Ground-state conditions that use the Hamiltonian: 8 electrons in 6 orbitals of hydroxyacetone with its C4–O5 bond stretched to 2.35 Å

Hydroxyacetone (C₃H₆O₂, SMILES CC(=O)CO, with its heavy atoms numbered from the left), with its C4–O5 bond stretched from 1.40 to 2.35 Å. Bond lengths in Å: C4–H10 1.10. We keep 8 electrons in 6 atom-centred combinations of RHF/6-31G orbitals, and freeze the other 32. They are 1 = sp(O5), 2 = sp(C4→H10), 3 = s(H10), 4 = p(O5), 5 = sp(C4→O5), 6 = p(O5→C4).

H = Σ h_pq E_pq + ½ Σ (pq|rs)(E_pq E_rs − δ_qr E_ps), where E_pq = a_p†a_q + b_p†b_q, and a and b annihilate up and down electrons. Our bounds are for this finite model, defined by these rounded integrals, with h_pq = h_qp, (pq|rs) = (qp|rs) = (rs|pq) and all others zero. Repulsion integrals under 2 were replaced by their mean field. All energies are in millihartree.
h11 = −4477, h22 = −2599, h33 = −2103, h44 = −3975, h55 = −2627, h66 = −3987, h12 = −1, h13 = −7, h14 = −8, h15 = −33, h16 = −170, h23 = −418, h24 = −6, h25 = −145, h26 = 10, h34 = −1, h35 = −16, h36 = −9, h45 = −3, h46 = −5, h56 = −7
(11|11) = 876, (11|22) = 213, (11|33) = 175, (11|44) = 732, (11|55) = 256, (11|66) = 710, (22|22) = 795, (22|33) = 489, (22|44) = 214, (22|55) = 596, (22|66) = 240, (33|33) = 819, (33|44) = 174, (33|55) = 359, (33|66) = 187, (44|44) = 772, (44|55) = 257, (44|66) = 685, (55|55) = 635, (55|66) = 294, (66|66) = 758
(14|14) = 120, (16|16) = 110, (23|23) = 13, (25|25) = 62, (35|35) = 6, (46|46) = 40, (56|56) = 7
(11|13) = 2, (11|15) = 2, (11|16) = −13, (11|25) = 17, (11|26) = −3, (11|34) = 2, (11|35) = 8, (11|56) = −18, (22|12) = −3, (22|13) = −2, (22|14) = 3, (22|15) = −11, (22|16) = 25, (22|23) = 3, (22|24) = −6, (22|25) = 9, (22|26) = 2, (22|45) = 2, (22|46) = 2, (22|56) = −22, (33|13) = −3, (33|14) = 6, (33|15) = −4, (33|16) = 16, (33|23) = 23, (33|24) = −3, (33|26) = 3, (33|35) = −27, (33|36) = −5, (33|45) = 2, (33|46) = 3, (33|56) = −7, (44|13) = 2, (44|15) = 2, (44|16) = 9, (44|25) = 15, (44|26) = −4, (44|34) = 2, (44|35) = 8, (44|56) = −15, (55|15) = −10, (55|16) = 36, (55|23) = −13, (55|24) = −2, (55|25) = 24, (55|35) = 12, (55|56) = −10, (66|15) = 2, (66|16) = 36, (66|23) = −2, (66|25) = 18, (66|26) = −4, (66|35) = 9, (66|56) = −14
(12|25) = −2, (14|25) = 3, (14|46) = 15, (15|16) = −6, (16|25) = 4, (16|56) = 5, (23|35) = −3, (25|26) = −6, (25|46) = 2, (25|56) = 3

We want to raise a lower bound on the energy E of the lowest singlet by using that it is an eigenstate, and not just any state. The variational 2-RDM (two-electron reduced density matrix) lower bound, or bootstrap, is a semidefinite program. Its unknowns are the one- and two-body moments (expectation values), and it minimizes ⟨H⟩ under conditions that the true state meets. The moments that it finds, the minimizer, need not be those of any state. They can be taken real, and averaged over spin rotations. They obey the sum rules ⟨N⟩ = 8, ⟨E_pq N⟩ = 8⟨E_pq⟩ and ⟨S²⟩ = 0, with ⟨b_p†a_q S₊⟩ = 0 since S₊ = Σ a_p†b_p annihilates a singlet. The usual conditions are ⟨O†O⟩ ≥ 0 for every O that removes two electrons (the P condition), adds two (Q) or moves one (G), and each splits into a singlet and a triplet block by the spin of O. We first tried the removal, attachment and spin-flip conditions below on top of P, Q and G, with thresholds just under the exact ones, but together they closed under 1% of the gap. So, to give them more to do, we start with G alone. At each step we try further conditions, going on to larger ones, up to a limit, if none gains much. We shortlist them by their results, and from that list keep the cheapest that gains at least three quarters as much as the best.

For orbital 1, say, α1 = a1†a1, β1 = b1†b1, α1′ = 1 − α1, n1 = E11, m1 = 2 − n1, q1 = n1 − 1, S1 is its spin, and z1 and s1 project on zero and single occupation. A configuration lists the number of electrons in each orbital. The upper bound comes from a trial state, here the lowest singlet eigenvector, at −17328.378. Its main configurations, with their weights rounded down, are 211211 46.4%, 220211 20.6%, 202211 12.1%, 211202 9.1%, 220202 5.3%, 211220 2.1%. Numbers are computed in floating point unless they are called proved. Proved bounds are rounded outwards. Unproved energies and gains can be off by 1 in their last digit, as we round them so that they add up. Working uses the printed numbers, an expectation value given without working uses the unrounded moments, and a 0 may be a small number rounded.

If O takes the state into sectors whose energies are all at least E + Δ, then ⟨O†[H, O]⟩ ≥ Δ⟨O†O⟩. With O a combination of single annihilators (removal) or creators (attachment), this is a matrix condition on the two-body moments, as in the extended Koopmans theorem. For spin flips, O is a combination of the a_p†b_q, and we add the same inequality for O†, which cancels the three-body terms.

We need proved thresholds Δ. The trial state proves E ≤ −17328.377, and P, Q and G prove these bounds on the neighbouring sectors, all rounded outwards.
Removing an electron gives a doublet, at least −16955.824. So removal energies are at least −16955.824 − (−17328.377) ≥ 372.
Adding an electron gives a doublet, at least −17185.873. So attachment energies are at least −17185.873 − (−17328.377) ≥ 142.
Flipping a spin gives a triplet, at least −17253.424. So spin-flip energies are at least −17253.424 − (−17328.377) ≥ 74.

Step 1. G alone gives −17345.961, which leaves a gap of 17.583. We show a few of the moments, rounded, in units of 10⁻³. We mostly pick ones that differ a lot from the trial state's, or that a test below depends on.
moment | meaning | trial state | minimizer
m4 | holes in p(O5) | 1 | 53
q6 | excess electrons in p(O5→C4) | 132 | 187
z4 | p(O5) empty | 0 | −13
S4·S5 | spin correlation of p(O5) and sp(C4→O5) | 0 | −35
E52² | a pair from sp(C4→H10) to sp(C4→O5) | −6 | −124
E61² | a pair from sp(O5) to p(O5→C4) | −7 | −109
E64² | a pair from p(O5) to p(O5→C4) | −3 | −121
Against the trial state, the minimizer changes the terms of H that move no electrons by −10.90. Among the others, it saves most on moving a pair from sp(O5) to p(O5→C4) (−11.21), then a pair from sp(C4→H10) to sp(C4→O5) (−7.29), then a pair from p(O5) to p(O5→C4) (−4.72).

The largest Δ at which each condition holds in the trial state is 432 for removal, 151 for attachment and 78 for spin flips, and in the minimizer 433, 173 and −11. That leaves out the eigenvectors of the right-hand side's matrix with eigenvalues under 0.0001.

At each step we search separately for broken removal, attachment and spin-flip inequalities, and reserve up to two numbered tests for them in this step, and up to one in each later step, even if other kinds of test promise more. To find the other numbered tests, we scan thousands of simple inequalities at the minimizer, and pick a few that it breaks, favouring short ones with a large estimated gain.

(1) This tests the energy of flipping a spin in p(O5), with O = a4†b4. We write out the commutator's largest terms, with the moments as plain numbers, and add the others last.
⟨[O†, [H, O]]⟩ = ⟨(320/3) S4·S6 + 11 E24 − 40 E64E41 + 320 S1·S4 − 5 E34 + 6 E24n2 + 20 E61m4 + …⟩ = (320/3)(−0.0077) + 11(0.0249) − 40(−0.0058) + 320(−0.0007) − 5(−0.0259) + 6(0.0171) + 20(−0.0018) + 0.04 ≈ −0.3
⟨O†O + OO†⟩ = ⟨m4 − 2 z4⟩ = 0.0795
With Δ = 74, ⟨[O†, [H, O]]⟩ − Δ⟨O†O + OO†⟩ = −0.3 − 74(0.0795) ≈ −6.18, which is impossible. The trial state gives 0.46.

(2) Let F be the part of H on p(O5) and p(O5→C4), with the mean field of electrons outside (2 in orbital 1, 1 in orbital 2, 1 in orbital 3, 1 in orbital 5), which makes h44 = −1986, h66 = −1959.5 and h46 = 0.
Diagonalizing it for each number of electrons and spin that can occur there, and rounding down to eighths, shows that F is at least: (0, 0) 0, (1, ½) −1986, (2, 0) −3225, (2, 1) −3300.5, (3, ½) −3829.5, (4, 0) −3701.
With X = n4 + n6 − 3 and T = S4 + S6, it follows that F ≥ L = −3801 − 238 X + 338 X² − 38 T². This is a subsystem constraint.
As plain numbers, the minimizer has ⟨F⟩ = −3795.42, ⟨X⟩ = 0.1331, ⟨X²⟩ = 0.1925 and ⟨T²⟩ = 0.6197, so ⟨F − L⟩ = −3795.42 + 3801 + 238(0.1331) − 338(0.1925) + 38(0.6197) ≈ −4.26, which is impossible. The trial state gives 0.79. Mixing in 4.26/5.05 ≈ 84% of the trial state would repair it, so alone it can close at most that much of the gap.

Erdahl's T2 condition is ⟨O†O + OO†⟩ ≥ 0 for any sum O of products of a creator followed by two annihilators. The three-body terms cancel. Braces limit O to some orbitals. Doublet or quartet limits O to that spin. We can ask that a few orbitals have a positive reduced density matrix, with only the electron numbers and spins that the other orbitals can complete. Its higher moments are new unknowns, shared with any other condition on those orbitals.
A condition's cost is its number of Lagrange multipliers: one for an equation or inequality, and r(r + 1)/2 for each spin block with r rows, which makes 2034 for P, Q and G. Its least eigenvalue is that of its matrix at the current minimizer, in the moments' units, with a row for each distinct product of operators. Its gain is the rise in the bound when we add it and solve again. A density matrix has a row for each allowed state. Higher moments are chosen to make the least eigenvalue as large as possible, even where kept conditions share them.
To search for good orbitals for a type of condition, we estimate the gains of many choices, solve with up to three of the most promising, and list the best. Other candidates may just take the orbitals of a numbered test. In all we solve with 13 conditions, and list 11.
condition | cost | least eigenvalue | gain
(2) alone | 1 | – | 2.612
(1) alone | 1 | – | 1.341
density matrix of {4,6} | 15 | −22 | 3.593
attachment energies ≥ 142 | 21 | – | 0.000
removal energies ≥ 372 | 21 | – | 0.000
quartet T2 on {1,5,6} | 45 | −46 | 6.516
triplet P | 120 | −2.4 | 0.767
triplet Q | 120 | −10 | 4.147
singlet P | 231 | −35 | 1.847
singlet Q | 231 | −104 | 13.392
spin-flip energies ≥ 74 | 666 | – | 4.395
We keep singlet Q, and the gap falls to 4.191.

Step 2. The unit is now 10⁻⁴.
moment | meaning | trial state | minimizer
s3 | s(H10) singly occupied | 5828 | 5936
S2·S3 | spin correlation of sp(C4→H10) and s(H10) | −4340 | −4426
S3·S5 | spin correlation of s(H10) and sp(C4→O5) | −213 | −330
S3·S6 | spin correlation of s(H10) and p(O5→C4) | 184 | 308
E52² | a pair from sp(C4→H10) to sp(C4→O5) | −59 | −390

(3) An odd number of electrons in sp(C4→H10), s(H10) and sp(C4→O5) leaves a net spin. With Y = q2 + q3 + q5 and T = S2 + S3 + S5, Y + 2Tz is odd, so its square is at least 1, and averaging over rotations gives 3Y² + 4T² ≥ 3.
⟨Y²⟩ = ⟨3 − s2 − s3 − s5 + 2 q2q3 + 2 q2q5 + 2 q3q5⟩ = 30000 − 5915 − 5936 − 7960 + 2(−4052) + 2(−392) + 2(345) = 1991
⟨T²⟩ = ⟨¾ s2 + ¾ s3 + ¾ s5 + 2 S2·S3 + 2 S2·S5 + 2 S3·S5⟩ = ¾(5915) + ¾(5936) + ¾(7960) + 2(−4426) + 2(305) + 2(−330) ≈ 5956
⟨3Y² + 4T² − 3⟩ = 3(1991) + 4(5956) − 30000 = −203, which is impossible. The trial state gives 25.1.

T1 is like T2, but for products of three annihilators.
(4) This tests the amplitude for moving a pair from s(H10) to sp(C4→O5) with the T1 operators u = a2a3b3, v = a5b5a6 and w = a2a5b5, writing (u,v) for ⟨u†v + vu†⟩.
(u,u) = ⟨α2α3β3 + α2′α3′β3′⟩ = ⟨½ − ½ s3 + ½ q2q3⟩ = 5000 − ½(5936) + ½(−4052) = 6
(v,v) = ⟨α5β5α6 + α5′β5′α6′⟩ = ⟨½ − ½ s5 + ½ q5q6⟩ = 5000 − ½(7960) + ½(−1989) = 25.5
(w,w) = ⟨α2α5β5 + α2′α5′β5′⟩ = ⟨½ − ½ s5 + ½ q2q5⟩ = 5000 − ½(7960) + ½(−392) = 824
(u,v) = 0
(u,w) = ⟨a5†b5†b3a3⟩ = ⟨½ E53²⟩ = ½(−336) = −168
(v,w) = ⟨−a6†a2 + a6†a2α5 + a6†a2β5⟩ = ⟨½ E62q5⟩ = ½(−174) = −87
For O = 6u + 2v + w, (O,O) = 36(6) + 4(25.5) + 824 + 24(0) + 12(−168) + 4(−87) = −1222, which is impossible. The trial state gives 571.

Three sets in braces give the orbitals for each of O's three factors. The stability condition is ⟨[O†, [H, O]]⟩ ≥ 0 for every combination O of the E_pq, which keeps N and S and so can't lower the energy.
We solve with 14 conditions, and list 12.
condition | cost | least eigenvalue | gain
(3) alone | 1 | – | 0.381
(4) with any coefficients | 6 | −33 | 0.771
(3) for every choice of orbitals | 20 | – | 0.381
attachment energies ≥ 142 | 21 | – | 0.000
removal energies ≥ 372 | 21 | – | 0.000
quartet T2 on {2,3,5} | 45 | −20 | 0.831
T1 on {2,5}{3,5}{3,5,6} | 101 | −130 | 2.278
triplet Q | 120 | −15 | 0.805
triplet P | 120 | −12 | 0.356
singlet P | 231 | −207 | 1.238
stability condition | 666 | – | 0.000
spin-flip energies ≥ 74 | 666 | – | 0.019
The last addition has cut the gain of spin-flip energies ≥ 74 from 4.395 to 0.019. We keep T1 on {2,5}{3,5}{3,5,6}, and the gap falls to 1.913.

Step 3.
moment | meaning | trial state | minimizer
m4 | holes in p(O5) | 8 | 34
S4·S5 | spin correlation of p(O5) and sp(C4→O5) | 0 | −10
E34 | an electron from p(O5) to s(H10) | −255 | −454
E52² | a pair from sp(C4→H10) to sp(C4→O5) | −59 | −186
E52E62 | electrons from sp(C4→H10) to sp(C4→O5) and from sp(C4→H10) to p(O5→C4) | 79 | 303

(5) This tests the amplitude for moving a pair from sp(C4→H10) to s(H10) with the T2 operators u = b6†a2a3, v = b2†a3a5, w = b2†a5a6 and x = b3†a2a5.
(u,u) = ⟨α2α3β6′ + α2′α3′β6⟩ = ⟨¼ + ¼ q2q3 − ¼ q2q6 − ¼ q3q6 + ⅓ S2·S3 + ⅓ S2·S6 + ⅓ S3·S6⟩ = 6
(v,v) = ⟨β2′α3α5 + β2α3′α5′⟩ = ⟨¼ − ¼ q2q3 − ¼ q2q5 + ¼ q3q5 + ⅓ S2·S3 + ⅓ S2·S5 + ⅓ S3·S5⟩ = 2262
(w,w) = ⟨β2′α5α6 + β2α5′α6′⟩ = ⟨¼ − ¼ q2q5 − ¼ q2q6 + ¼ q5q6 + ⅓ S2·S5 + ⅓ S2·S6 + ⅓ S5·S6⟩ = 33
(x,x) = ⟨α2β3′α5 + α2′β3α5′⟩ = ⟨¼ − ¼ q2q3 + ¼ q2q5 − ¼ q3q5 + ⅓ S2·S3 + ⅓ S2·S5 + ⅓ S3·S5⟩ = 1882
(u,v) = ⟨a5†b6†b2a2⟩ = ⟨½ E52E62⟩ = 152
(u,w) = 0
(u,x) = ⟨−a5†b6†b3a3⟩ = ⟨−½ E53E63⟩ = −87
(v,w) = ⟨a6†a3β2 − a6†a3α5⟩ = ⟨⅙ E63 + ⅓ E63q2 − ⅙ E63q5 + ⅙ E23E62 + ⅙ E53E65⟩ = −80
(v,x) = ⟨−a3†b3†b2a2⟩ = ⟨−½ E32²⟩ = −1953
(w,x) = ⟨a6†b3†b2a2⟩ = ⟨½ E32E62⟩ = 41
For O = 19u − 5v − 5w − 4x, (O,O) = 361(6) + 25(2262) + 25(33) + 16(1882) − 190(152) − 190(0) − 152(−87) + 50(−80) + 40(−1953) + 40(41) = −6483, which is impossible. The trial state gives 4555. So alone it can close at most 6483/11038 ≈ 59% of the gap.

(6) This tests the amplitude for moving two electrons from p(O5) and sp(C4→O5) to s(H10) and p(O5→C4) with the Q operators u = b4†b5†, v = b4†b6† and w = b3†b6†.
⟨u†u⟩ = ⟨β4′β5′⟩ = ⟨¼ m4 − ¼ m4q5 + ⅓ S4·S5⟩ = ¼(34) − ¼(−5) + ⅓(−10) ≈ 6.4
⟨v†v⟩ = ⟨β4′β6′⟩ = ⟨¼ m4 − ¼ m4q6 + ⅓ S4·S6⟩ = ¼(34) − ¼(30) + ⅓(−1) ≈ 0.7
⟨w†w⟩ = ⟨β3′β6′⟩ = ⟨¼ − ¼ q3 − ¼ q6 + ¼ q3q6 + ⅓ S3·S6⟩ = 2500 − ¼(−1227) − ¼(1367) + ¼(−370) + ⅓(177) = 2431.5
⟨u†v⟩ = ⟨−b6†b5β4′⟩ = ⟨−⅙ E65m4 − ⅙ E64E45⟩ = −⅙(11) − ⅙(1) = −2
⟨u†w⟩ = ⟨b3†b6†b5b4⟩ = ⟨⅙ E34E65 − ⅙ E64E35⟩ = ⅙(−586) − ⅙(291) ≈ −146
⟨v†w⟩ = ⟨−b3†b4 + b3†b4β6⟩ = ⟨−⅓ E34 + ⅙ E34q6 − ⅙ E64E36⟩ = −⅓(−454) + ⅙(−168) − ⅙(269) = 78.5
For O = 12u − 11v + w, ⟨O†O⟩ = 144(6.4) + 121(0.7) + 2431.5 − 264(−2) + 24(−146) − 22(78.5) ≈ −1265, which is impossible. The trial state gives 588. So alone it can close at most 1265/1853 ≈ 68% of the gap.

We solve with 11 conditions, and list 9.
condition | cost | least eigenvalue | gain
(5) alone | 1 | – | 0.227
(6) alone | 1 | – | 0.078
attachment energies ≥ 142 | 21 | – | 0.000
removal energies ≥ 372 | 21 | – | 0.000
quartet T2 on {2,3,5} | 45 | −12 | 0.169
triplet Q | 120 | −29 | 0.384
triplet P | 120 | −6.8 | 0.156
singlet P | 231 | −56 | 0.552
spin-flip energies ≥ 74 | 666 | – | 0.006
We keep singlet P, and the gap falls to 1.361.

Step 4.
moment | meaning | trial state | minimizer
m4 | holes in p(O5) | 8 | 39
q2q5 | excess electrons in sp(C4→H10) times excess electrons in sp(C4→O5) | −353 | −398
S4·S5 | spin correlation of p(O5) and sp(C4→O5) | 0 | −16
E24 | an electron from p(O5) to sp(C4→H10) | 226 | 387
E65q3 | an electron from sp(C4→O5) to p(O5→C4), times excess electrons in s(H10) | −1017 | −1073
Against the trial state, the minimizer changes the terms of H that move no electrons by −0.86. Among the others, it saves most on moving an electron from p(O5) to sp(C4→H10) (−0.48), then a pair from sp(C4→H10) to sp(C4→O5) (−0.41), then an electron from p(O5) to s(H10) (−0.19).

(7) An odd number of electrons in sp(C4→H10), s(H10), p(O5) and sp(C4→O5) leaves a net spin. With Y = q2 + q3 − m4 + q5 and T = S2 + S3 + S4 + S5, Y + 2Tz is odd, so 3Y² + 4T² ≥ 3.
⟨Y²⟩ = ⟨3 + m4 − s2 − s3 + 2 z4 − s5 + 2 q2q3 − 2 q2m4 + 2 q2q5 − 2 q3m4 + 2 q3q5 − 2 m4q5⟩ = 2031
⟨T²⟩ = ⟨¾ s2 + ¾ s3 + ¾ s4 + ¾ s5 + 2 S2·S3 + 2 S2·S4 + 2 S2·S5 + 2 S3·S4 + 2 S3·S5 + 2 S4·S5⟩ = 5967
⟨3Y² + 4T² − 3⟩ = 3(2031) + 4(5967) − 30000 = −39, which is impossible. The trial state gives 2.

(8) This tests the amplitude for moving two electrons from p(O5) and sp(C4→O5) to sp(C4→H10) and p(O5→C4) with the T1 operators u = a2a3a5, v = a2a3a6 and w = a3a4a5.
(u,u) = ⟨α2α3α5 + α2′α3′α5′⟩ = ⟨¼ + ¼ q2q3 + ¼ q2q5 + ¼ q3q5 + ⅓ S2·S3 + ⅓ S2·S5 + ⅓ S3·S5⟩ = 0
(v,v) = ⟨α2α3α6 + α2′α3′α6′⟩ = ⟨¼ + ¼ q2q3 + ¼ q2q6 + ¼ q3q6 + ⅓ S2·S3 + ⅓ S2·S6 + ⅓ S3·S6⟩ = 7
(w,w) = ⟨α3α4α5 + α3′α4′α5′⟩ = ⟨¼ + ¼ q3 + ¼ q5 − ¼ q3m4 + ¼ q3q5 − ¼ m4q5 + ⅓ S3·S4 + ⅓ S3·S5 + ⅓ S4·S5⟩ = 1882
(u,v) = ⟨−a6†a5 + a6†a5α2 + a6†a5α3⟩ = ⟨−⅙ E65 + ⅙ E65q2 + ⅙ E65q3 − ⅙ E25E62 − ⅙ E35E63⟩ = 1
(u,w) = ⟨a2†a4 − a2†a4α3 − a2†a4α5⟩ = ⟨⅙ E24 − ⅙ E24q3 − ⅙ E24q5 + ⅙ E34E23 + ⅙ E54E25⟩ = −75
(v,w) = ⟨−a2†a6†a5a4⟩ = ⟨−⅙ E24E65 + ⅙ E64E25⟩ = −124
For O = 11u + 9v + w, (O,O) = 121(0) + 81(7) + 1882 + 198(1) + 22(−75) + 18(−124) = −1235, which is impossible. The trial state gives 477. So alone it can close at most 1235/1712 ≈ 72% of the gap.

We solve with 11 conditions, and list 9.
condition | cost | least eigenvalue | gain
(7) alone | 1 | – | 0.027
(8) alone | 1 | – | 0.123
removal energies ≥ 372 | 21 | – | 0.000
attachment energies ≥ 142 | 21 | – | 0.000
quartet T2 on {1,5,6} | 45 | −0.88 | 0.022
T1 on {3}{2,4}{5,6} | 46 | −6.1 | 0.179
triplet Q | 120 | −51 | 0.373
triplet P | 120 | −6.3 | 0.131
spin-flip energies ≥ 74 | 666 | – | 0.010
We keep triplet Q, and the gap falls to 0.988.

Step 5.
moment | meaning | trial state | minimizer
S2·S5 | spin correlation of sp(C4→H10) and sp(C4→O5) | 200 | 229
S3·S5 | spin correlation of s(H10) and sp(C4→O5) | −213 | −244
S3·S6 | spin correlation of s(H10) and p(O5→C4) | 184 | 215
E24 | an electron from p(O5) to sp(C4→H10) | 226 | 306
E52² | a pair from sp(C4→H10) to sp(C4→O5) | −59 | −94

T2′ extends T2 by letting each of its two squares add its own single annihilators, on any of the same orbitals, to O.
We solve with 16 conditions, and list 9.
condition | cost | least eigenvalue | gain
attachment energies ≥ 142 | 21 | – | 0.000
removal energies ≥ 372 | 21 | – | 0.000
quartet T2 on {2,3,5} | 45 | −0.99 | 0.005
T1 on {3}{2,4}{5,6} | 46 | 0.03 | 0.000
triplet P | 120 | 1.5 | 0.000
T1 on {2,3,5,6} | 220 | −7.6 | 0.258
T2′ on {2,3,5,6}†{3}{2,3,6} | 442 | −7.0 | 0.139
density matrix of {2,3,5,6} | 507 | −1.0 | 0.929
spin-flip energies ≥ 74 | 666 | – | 0.000
We keep the density matrix of {2,3,5,6}, and the gap falls to 0.059.

How much does the threshold matter? The least spin-flip energy, from the sectors' lowest eigenvalues, is 77.6. We impose the spin-flip condition with several thresholds, valid or not.
Δ | bound at the start | with our other additions
−26 | −17345.961 | −17328.437
74 | −17341.566 | −17328.437
82 | −17340.771 | −17327.176
107 | −17323.639 | over 100 above the trial state
177 | over 100 above the trial state | over 100 above the trial state
From Δ = 82 on, a result lies above the trial state's −17328.378. So a threshold that is only guessed can give a false bound.

Our five additions cost 1190. Leaving out each addition in turn would lose 6.637, 0.000, 0.001, 0.153 and 0.929. So T1 on {2,5}{3,5}{3,5,6} could now be dropped. For comparison, P, Q and G leave 2.201 alone, or 0.004 with all of T2′.

For the conditions that we kept, the Lagrange multipliers write H as a constant plus terms with nonnegative expectation values (a sum-of-squares certificate, too long to print). Rounding them and the trial state, checking in exact arithmetic and rounding the result outwards proves −17328.437 ≤ E ≤ −17328.377.
Evaluating the certificate in the trial state shows where the remaining gap is, rounded so as to add up: 0.035 in G, 0.005 in singlet Q, 0.001 in singlet P, 0.003 in triplet Q and 0.015 in the density matrix of {2,3,5,6}. The other condition has under 0.001.